Bosons with three-body repulsion on the rhombic chain at filling 1

Each site of the infinite rhombic chain (each hub A is linked to the next through two B sites in parallel) holds any number of bosons, n = b†b. An A site (1/3 of all) has 4 neighbours, and a B site has 2 neighbours.
H = −Σ_⟨ij⟩ K_ij + Σ u_i, with K_ij = b_i†b_j + h.c. and u = (3/2)n(n − 1) + (8/3)n(n − 1)(n − 2).
Bound e, the lowest energy per site at mean density ⟨n⟩ = 1.

Bounds and percentage ranges are rounded outwards (lower ends down, upper ends up). Gaps and other percentages come from the printed numbers.

Anderson's bound writes H as a sum of overlapping cluster Hamiltonians h, each at least its lowest level. A chemical potential handles the density: replacing u by v = u − 0.8n shifts e by −0.8. Each h conserves N = Σ n, so small N can be diagonalized (levels at or near the minimum are rounded down, to certified floors). For the tail of large N, h is bounded by a sum of one-site floors, since ±K_ij ≤ n_i + n_j.
A bond, from A to B, has h = −K₁₂ + ¼v₁ + ½v₂. On |0, 2⟩, |1, 1⟩, |2, 0⟩ it is [0.7, −√2, 0; −√2, −0.6, −√2; 0, −√2, 0.35]. For N = 0…4 the lowest levels are 0, −1.305, −2.1194, −2.112, −0.542. For whole n the floor is (2/3)n³ − 1.625n² − (29/120)n ≥ 5n − 12.35 on A and (4/3)n³ − 3.25n² + (31/60)n ≥ 5n − 11.3 on B, so h ≥ 5N − 23.65, which is at least 1.35 from N = 5 on. So e ≥ 0.8 + 4/3 × (−2.1194) ≥ −2.026.

For the star of bonds around an A site, let h be u + 0.23n at the centre, plus the mean of 2u + 0.46n − 4K over its 4 neighbours. For N = 0…7 the lowest levels are 0, −1.828, −3.095, −3.896, −4.3015, −4.3014, −3.818, −2.734, and none is below −0.943 from there to N = 10. For whole n the floor is (8/3)n³ − 6.5n² + (19/300)n ≥ 9n − 22.54 on the centre and (4/3)n³ − 3.25n² + (619/600)n ≥ 9n − 18.27 on each of 4 tips, so h ≥ 9N − 95.62, which is at least 3.38 from N = 11 on. The stars add up to H with u replaced by u + 0.23n, so e ≥ −0.23 + 1/3 × (−4.3015) ≥ −1.664.

Trial states bound e from above. The best Gutzwiller product of one-site states that was found has probabilities P(0), P(1), … ≈ 0.187, 0.535, 0.267, 0.011, <0.001, … with |⟨b⟩| = 0.95 on A, and 0.233, 0.588, 0.176, 0.003, <0.001, … with |⟨b⟩| = 0.86 on B. From its unrounded amplitudes, on-site energy 0.759 and hopping −2.179 give e ≤ −1.420. Products of clusters of 2 and 1 sites, holding 1/4 of the bonds, give −1.443. Matrix-product states of bond dimension 2, 4, 8 and 12 give −1.524, −1.554, −1.558 and −1.559.

In the table, a cluster's bonds first have equal weights within a class, each with its share of its ends. Then each u, n and bond gets its own weight. The chemical potential is optimized for every entry. Sectors up to the listed N (lower for a row's smaller clusters) are certified one by one, on symmetric states, which hold the lowest level by Perron–Frobenius. A double star is a bond and every bond that touches it. 'With all neighbours' adds every adjacent site, and all bonds among them. A ball of radius 2 has the sites within two steps of one, and their bonds. Gaps from the reweighted bounds to −1.559 are relative to T = 2.27, the size of the hopping energy in the matrix-product state.
clusters | sites | N ≤ | states in the largest sector | e ≥ (equal) | e ≥ (reweighted) | gap | seconds
bonds | 2 | 24 | 25 | −2.026 | −2.026 | 21% | 0.1
4-rings | 4 | 10 | 91 | −1.719 | −1.719 | 7.0% | 0.1
stars | 5, 3 | 13 | 194 | −1.713 | −1.664 | 4.6% | 0.3
double stars | 6 | 15 | 3771 | −1.658 | −1.637 | 3.4% | 2
bonds with all neighbours | 6 | 15 | 5016 | −1.651 | −1.636 | 3.4% | 2
4-rings with all neighbours | 8 | 19 | 62701 | −1.612 | −1.603 | 1.9% | 35
balls of radius 2 | 7, 8 | 19 | 62701 | −1.626 | −1.603 | 1.9% | 46

Once averaged over the lattice's symmetries, a state has the same ⟨n⟩, ⟨u⟩ and ⟨K⟩ throughout each class, and reweighting exploits that. The optimum of the equally weighted 4-rings with all neighbours has these uncertified averages:
part | averages | its best share of the class's u or K
α: 2 A sites of degree 4 | ⟨n⟩ = 1.11, ⟨u⟩ = 1.04 | 1.00
β: 2 B sites of degree 2 | ⟨n⟩ = 0.92, ⟨u⟩ = 0.50 | 0.69
γ: 4 B sites of degree 1 | ⟨n⟩ = 0.97, ⟨u⟩ = 0.54 | 0.31
4 bonds α–β | ⟨K⟩ = 1.68 | 0.64
4 bonds α–γ | ⟨K⟩ = 1.77 | 0.36
After reweighting, ⟨u⟩ = 1.04 on A sites, ⟨u⟩ = 0.53 on B sites and ⟨K⟩ = 1.73 on bonds. Leaving the weights of n, of u or of the bonds unoptimized gives −1.605, −1.609 or −1.610. With all weights free, also making equivalent sites agree on every P(n) up to n = 4 adds nothing visible. At the reweighted optimum (−1.603) the 8-site cluster has N = 7 and 8 with weights 0.11 and 0.89. Thus −1.603 ≤ e ≤ −1.559, and the Gutzwiller bound is too high by 6.1% to 8.1% of T.

With the hopping scaled by s, using reweighted bonds with all neighbours:
s | e ≥ | Gutzwiller e ≤ | its largest |⟨b⟩|
1/4 | −0.132 | −0.035 | 0.66
1/2 | −0.541 | −0.405 | 0.87
3/4 | −1.067 | −0.890 | 0.92
5/4 | −2.228 | −1.976 | 0.97
3/2 | −2.836 | −2.552 | 0.99
2 | −4.085 | −3.743 | 1.02
As e is concave in s, the true hopping energy at s = 1 is at least (−4.085 + 1.559)/1 = −2.526 and at most (−1.559 + 0.541)/0.5 = −2.036.